Stark shift of ClOI at 20 kV/cm

Treat ClOI as a rigid rotor with principal axes a, b and c, ignoring nuclear spin. Its calculated dipole (B3LYP/def2-TZVPPD) is 1.15 D along the a axis and 0.79 D along the b axis. With no angular momentum about the field, a state is a function of the field's direction n = (x, y, z) in the frame (a, b, c). In GHz, with its rounded rotational constants, a coupling of 0.5034 per D·kV/cm and L = −i n×∇ on the unit sphere,

H = 38.19 L_x² + 1.741 L_y² + 1.665 L_z² − 11.6x − 8y.

Bound its lowest eigenvalue E, and how well 20 kV/cm orients the dipole. All claims are about this model, not about experiment.

Bounds, including derived ones and any figure marked "at least", are rounded outwards (lower ones down, upper ones up), and the field term's minimum is rounded down. Gaps and percentages come from the printed bounds.

The field term alone gives E ≥ −14.0912. To use the kinetic energy, take Barta's bound E ≥ min Hψ/ψ with ψ = exp(k·n). The linear part of this local energy is (3.406k_x − 11.6)x + (39.855k_y − 8)y, when k_z = 0, and the rest is −38.19(n×k)_x² − 1.741(n×k)_y² − 1.665(n×k)_z². Cancelling the linear part, with k ≈ (3.41, 0.201, 0), proves E ≥ −21.8, worse than before. The better choice k = (1.4, 0.18, 0) has

Hψ/ψ ≈ −6.8316x − 0.8261y − 0.0539x² + 0.8392xy − 3.2634y² − 4.6497z².

Add 4.65(x² + y² + z² − 1), which is zero, and complete the squares:

4.596(x + 0.09129y − 0.7432)² + 1.348(y − 0.07507)² + 0.000284z² − 7.1962.

Done in exact fractions, this gives E ≥ −7.197.

From above, k = (1.76, 0.19, 0) has |⟨n⟩| = coth 2|k| − 1/(2|k|) = 0.719234, with |k| = 1.77023, and energy (0.719234/1.77023)(1.703·1.76² + 19.9275·0.19² − 11.6·1.76 − 8·0.19). Hence E ≤ −6.476.

For a convergent ladder, keep the spherical harmonics up to J, and within the rest replace the field term by its minimum, about −14.0912. That lowers H and leaves only shell J + 1 coupled; higher shells lie above 1.665(J + 2)(J + 3) − 14.0912. At J = 0 the coupled levels solve E = −11.6²/[3(−10.69 − E)] − 8²/[3(25.76 − E)], the rest of shell 1 lies at 25.84, and the bound is the least of all these.

J | lower | Ritz (upper) | gap/|E| | time
0 | −15 | 0 | 230% | 5 ms
1 | −9.0 | −5.5 | 54% | 4 ms
2 | −6.60 | −6.42 | 2.8% | 5 ms
3 | −6.5102 | −6.5066 | 0.055% | 6 ms
4 | −6.509114 | −6.509075 | 0.00060% | 7 ms
5 | −6.5091061 | −6.5091057 | 6.1×10⁻⁶% | 10 ms

So the exponentials miss E by 11% from below and 0.51% from above, and the ladder passes them at J = 2 and J = 3. Second-order perturbation theory, −(11.6²/3.406 + 8²/39.855)/3 = −13.70, is too low by at least 7.1. Harmonic libration about the field, with quanta 6.850 and 19.50, gives half their sum less 14.0912, or −0.916, too high by at least 5.5. Taken alone, the dipole along a gives [−6.2037, −6.2036] and the dipole along b gives [−0.53465, −0.53464]; their sum is too low by at least 0.22.

E is concave in the field, and its slope against the relative field is −√(11.6² + 8²)⟨cos⟩, for the angle between dipole and field. At 19.8 and 20.2 kV/cm it is at least −6.42003 and −6.59838, against at most −6.5091 midway. So (−6.42003 + 6.5091)/0.01 ≤ √(11.6² + 8²)⟨cos⟩ ≤ (−6.5091 + 6.59838)/0.01, and for ClOI ⟨cos⟩ lies in [0.6320, 0.6336]. The last Ritz state has ⟨n⟩ = (0.716, 0.077, 0), uncertified, for a dipole along (0.823, 0.568, 0). The next eigenvalue of this H, 3.406 above E without a field, lies in [3.667238, 3.667257] by the last row's matrices, which is 10.1763 to 10.1764 above it.

Gaps and ratios use the printed bounds unless stated. Intermediate decimals and uncertified values are each rounded from full precision, but the libration estimate uses the printed ones. The comparisons with E use the table's best bounds, which are tighter than the worked exponentials'.